Certified correlations of a spin-½ Heisenberg strip with four sites, two triangles and one square per cell

Each cell n ∈ ℤ has spins aₙ, bₙ, cₙ and dₙ of length ½ (ħ = 1), and

H = Σₙ [0.5 (aₙ·bₙ + bₙ·dₙ + aₙ·cₙ + cₙ·dₙ + bₙ·cₙ) + bₙ·aₙ₊₁ + dₙ·bₙ₊₁].

Bound the mean of O = aₙ·dₙ, averaged over n, in every ground state, and then other correlations.

Bounds, including those on probabilities, are rounded outwards (lower ones down, upper ones up). Widths and probabilities come from the printed bounds.

The spectrum of O runs from −0.75 to 0.25. A matrix-product state of bond dimension χ = 48 has energy at most U = −1.4146 per cell. A ground state of H is a trial state for H + tΣₙO, so if that operator's energy is at least L(t), then t⟨O⟩ ≥ L(t) − U.

For t = 0.5, that operator is the sum of the translates of

K = 0.5 a₂·b₂ + 0.5 b₂·d₂ + 0.5 a₂·c₂ + 0.5 c₂·d₂ + 0.5 b₂·c₂ + b₂·a₃ + d₁·b₂ + 0.5 a₂·d₂.

The sectors of K begin at −1.25 for total spin 0, −(3 + 2√2)/4 ≈ −1.4571 for 1, −0.901 for 2 and 1.25 for 3. So ⟨O⟩ ≥ (−1.458 + 1.4146)/0.5 ≥ −0.087.

Averaged over translations, any state's density matrix on the consecutive sites c₁, d₁, a₂, b₂, c₂, d₂, a₃, b₃, c₃, d₃, a₄ (written c₁…a₄) has equal marginals on its first and last seven spins. Minimizing the energy over all such matrices, at round values of t picked with hindsight from the optimization below, gives:

t | L(t) | ⟨O⟩
−10 | −3.865 | ≤ 0.246
−5 | −2.631 | ≤ 0.244
−2 | −1.908 | ≤ 0.247
0.2 | −1.4169 | ≥ −0.012
0.5 | −1.384 | ≥ 0.061
1 | −1.583 | ≥ −0.169

With t optimized for each side, and shown rounded, the interval closes as follows. Each row rests on separate certificates, which are not printed. At infinite t, H drops out, which leaves a bound on O alone, such as an end of its spectrum. Widths are fractions of the operator's spectral range.

best cluster tried of each length, by L(0) | L(0) | best t (lower, upper) | ⟨O⟩ | width | time
d₁…a₃ | −1.583 | 0.50, −∞ | −0.086 to 0.25 | 34% | 0.07 s
c₁…a₃ | −1.556 | 0.473, −∞ | −0.079 to 0.25 | 33% | 0.09 s
b₁…a₃ | −1.548 | 0.4746, −∞ | −0.042 to 0.25 | 29% | 0.1 s
c₁…c₃ | −1.473 | 0.425, −∞ | −0.025 to 0.25 | 28% | 0.2 s
b₁…c₃ | −1.459 | 0.4035, −5.2 | −0.003 to 0.246 | 25% | 0.8 s
c₁…a₄ | −1.456 | 0.424, −4.1 | 0.068 to 0.244 | 18% | 3 s

Without any U, c₁…a₄ allows −0.75 to 0.25; with U = −0.87499 (χ = 1), −0.629 to 0.25; with U = −1.163 (χ = 2), −0.399 to 0.25; with U = −1.379 (χ = 4), −0.010 to 0.249; with U = −1.399 (χ = 8), 0.033 to 0.247.

The same method bounds other means. The last two columns, from the density matrix that gives L(0) and from the trial state, are uncertified.

operator | spectral range | proved on c₁…a₄ | width | at L(0) | trial state
aₙ·bₙ | 1 | −0.361 to 0.010 | 37% | −0.181 | −0.193
aₙ·cₙ | 1 | −0.623 to −0.202 | 42% | −0.455 | −0.407
bₙ·cₙ | 1 | −0.092 to 0.227 | 32% | 0.133 | 0.133
bₙ·aₙ₊₁ | 1 | −0.601 to −0.271 | 33% | −0.442 | −0.440
dₙ·aₙ₊₁ | 1 | −0.039 to 0.229 | 27% | 0.135 | 0.151
cₙ·aₙ₊₁ | 1 | −0.327 to 0.098 | 43% | −0.117 | −0.125
aₙ·dₙ | 1 | 0.068 to 0.244 | 18% | 0.206 | 0.165
cₙ·bₙ₊₁ | 1 | 0.094 to 0.245 | 15% | 0.204 | 0.179
aₙ·aₙ₊₁ | 1 | −0.069 to 0.233 | 30% | 0.124 | 0.129

These averages over n have consequences. The spins bₙ and aₙ₊₁ are entangled for at least some n, as −0.271 < −0.25, the limit for separable states, and form a singlet with mean probability 52.1 to 85.1%. The signs of ⟨aₙ·bₙ⟩, ⟨bₙ·cₙ⟩, ⟨dₙ·aₙ₊₁⟩, ⟨cₙ·aₙ₊₁⟩ and ⟨aₙ·aₙ₊₁⟩ stay open.